Two unequal rooms joined by one door

The hard box 0 < x < 11, 0 < y < 10 has a thin hard wall at x = 6, open for 1 < y < 9. Bound the lowest levels of the continuum −∇².

Bounds, including those on the lowest level's shift, are rounded outwards (lower ones down, upper ones up). Gaps, percentages and the shift come from the printed numbers.

Without the wall, the first levels are 221π²/12100 = 0.1803 and 521π²/12100 = 0.4250. With the door shut, the first is 17π²/450 = 0.37285. At energy E, the mode sin qy with q = mπ/10 has κ = √(q² − E), and with unit value at the wall and zero at both ends, its slope drops there by D = κ(coth 6κ + coth 5κ).

Weinstein's method lowers the levels by relaxing ψ = 0 on the wall to the single condition ∫gψ dy = 0. Take g = 1 on (0, 0.75), 6 on (0.75, 1), 6 on (9, 9.25) and 1 on (9.25, 10), so that G = ∫g sin qy dy = [1 + 5 cos(3q/4) − 6 cos(q) + 6 cos(9q) − 5 cos(37q/4) − cos(10q)]/q. At E = 0.19:

m | κ | D | G | G²/D ≤
1 | 0.3021654i | −0.05651 | 0.990 | −17.34
3 | 0.8356 | 1.672 | 2.7063 | 4.39
5 | 1.509 | 3.018 | 3.709 | 4.56
7 | 2.1555 | 4.311 | 3.760 | 3.28
9 | 2.7936 | 5.587 | 2.896 | 1.51
11 | 3.428 | 6.856 | 1.414 | 0.30
13 | 4.0607 | 8.121 | −0.224 | 0.01
15 | 4.692 | 9.384 | −1.536 | 0.26
17 | 5.323 | 10.65 | −2.162 | 0.44
19 | 5.953 | 11.91 | −1.968 | 0.33

The modes that the table skips have G = 0. The later terms add at most 1.62, for a total of at most −0.64. A negative total means that the constraint removes the one level below E, so λ₁ ≥ 0.19. From above, let ψ solve −∇²ψ = Eψ in each room. Across the door it is piecewise linear, with 0 at the ends and 1 at 1.5, 3 at 5 and 1 at 8.5. Its transform is F = [−2 sin(q) + 10/7 sin(3q/2) + 8/7 sin(5q) + 10/7 sin(17q/2) − 2 sin(9q)]/q². At E = 0.195:

m | κ | D | F | F²D ≤
1 | 0.31033i | −0.08706 | 12.198 | −12.95
3 | 0.8326 | 1.666 | −1.753 | 5.12
5 | 1.5074 | 3.015 | −0.339 | 0.35
7 | 2.1543 | 4.309 | −0.998 | 4.30
9 | 2.7927 | 5.585 | −0.330 | 0.61
11 | 3.4274 | 6.855 | −0.205 | 0.29
13 | 4.060 | 8.120 | 0.236 | 0.46
15 | 4.6917 | 9.383 | 0.220 | 0.46
17 | 5.322 | 10.64 | 0.252 | 0.68
19 | 5.953 | 11.91 | 0.039 | 0.02

The modes that the table skips have F = 0. The later terms add at most 0.64, for a total of at most −0.02. This has the sign of ∫|∇ψ|² − Eψ², so λ₁ ≤ 0.195. With several functions of each kind the sums become matrices, whose negative eigenvalues count the levels. The first row below starts afresh, with a constant g on each piece of wall and a single hat function in each door, and later rows subdivide these, most finely near the wall's tips.

functions g, ψ | λ₁ | λ₂ | λ₃ | λ₄ | λ₁'s gap/shift | time
2, 1 | 0.188 to 0.206 | 0.4255 to 0.4269 | 0.505 to 0.669 | 0.723 to 0.790 | 9.9% | 0.2 s
6, 5 | 0.1904 to 0.1945 | 0.4257 to 0.4261 | 0.513 to 0.568 | 0.7243 to 0.7321 | 2.3% | 0.1 s
12, 11 | 0.19094 to 0.19165 | 0.4257 to 0.4259 | 0.5147 to 0.5201 | 0.7244 to 0.7251 | 0.39% | 0.2 s
26, 23 | 0.191091 to 0.191168 | 0.4258 to 0.4259 | 0.5152 to 0.5160 | 0.7245 to 0.7247 | 0.042% | 0.3 s

The shift of λ₁ from the shut room is 0.1816 to 0.1818, and the table divides by the first. That is 94% of what removing the wall would give, with 80% of it open.